A particle in a convex pentagon

The vertices are A(0, 0), B(1, 0), C(4, 1), D(3, 2) and E(1, 1). Bound the lowest eigenvalue λ of the continuum −∇² with hard walls.

Bounds are rounded outwards (lower ones down, upper ones up), and mean energies are rounded up. Gaps and errors come from the printed bounds.

Each side has a linear function d that vanishes on it, and a point's distance from it is d/|∇d|.

side | function | length | value at (11/4, 5/4) | length/distance
AB | d₁ = y | 1 | 5/4 | 4/5
BC | d₂ = 3y + 1 − x | √10 | 2 | 5
CD | d₃ = 5 − x − y | √2 | 1 | 2
DE | d₄ = x + 1 − 2y | √5 | 5/4 | 4
EA | d₅ = x − y | √2 | 3/2 | 4/3

The area is S = 3.5, the perimeter P = 9.2268, and the last column adds up to Q = 13.133. As 3d₂ + d₃ + 4d₄ = 12, the inradius is R ≤ 12/(3√10 + √2 + 4√5) ≤ 0.6047. With j = 2.4048255… the first zero of J₀, the classical inequalities for convex regions give:

name | inequality | bound
Hersch | λ ≥ (π/2R)² | 6.747
Makai | λ ≥ (πP/4S)² | 4.286
Faber–Krahn | λ ≥ πj²/S | 5.190
Pólya–Szegő | λ ≤ j²Q/2S | 10.86
Pólya | λ ≤ (πP/2S)² | 17.15

Next, |∇ψ|² = (5/6)(∂yψ)² + (1/10)(2∂xψ + ∂yψ)² + (1/15)(3∂xψ − ∂yψ)². The longest chords in these directions are (4/3)×(0, 1) (between D and (3, 2/3)), (5/3)×(2, 1) (between A and (10/3, 5/3)) and (3/5)×(3, −1) (between C and (11/5, 8/5)). On a chord t×v, the squared derivative along v costs at least π²/t², so λ ≥ π²(15/32 + 9/250 + 5/27) ≥ 6.809.

Barta's bound is the infimum of −∇²φ/φ for a positive φ. With φ = d₂ d₃^0.5 d₄^0.9 d₅^0.1 that ratio is

0.5/d₃² + 0.45/d₄² + 0.18/d₅² + 2/(d₂d₃) + 12.6/(d₂d₄) + 0.8/(d₂d₅) − 0.9/(d₃d₄) − 0.54/(d₄d₅).

Exact Bernstein coefficients on 22 triangles show it to be at least 6.13. At (2.7, 1.3), where d = (1.3, 2.2, 1, 1.1, 1.4), it is 6.170. This bound is below Hersch's.

Crouzeix–Raviart elements prove λ₂ ≥ 12.9, so Temple's bound is mean − variance/(12.9 − mean). The trial states are d₁d₂d₃d₄d₅ times a polynomial. The mean energy and variance below belong to the polynomial that is best for Temple, and Rayleigh's upper bound has its own.

degree | terms | mean | variance | Temple | Rayleigh | gap/Rayleigh | time
0 | 1 | 9.778 | 31.3 | no bound | 9.778 | – | 4 ms
1 | 3 | 9.5507 | 24.298 | 2.296 | 9.467 | 76% | 5 ms
2 | 6 | 9.351 | 6.08 | 7.637 | 9.246 | 17% | 6 ms
4 | 15 | 9.5563 | 2.54 | 8.796 | 9.214 | 4.5% | 10 ms
6 | 28 | 9.557 | 1.698 | 9.049 | 9.207 | 1.7% | 20 ms
8 | 45 | 9.558 | 1.484 | 9.113 | 9.2037 | 0.99% | 30 ms

Lehmann–Goerisch with 701 quintic finite-element functions gives 9.201072 ≤ λ ≤ 9.201075. Measured from the latter, Temple's error at degree 8 is about 34 times Rayleigh's. At E, with 161.6°, ψ grows as r^1.11, but these polynomials as r².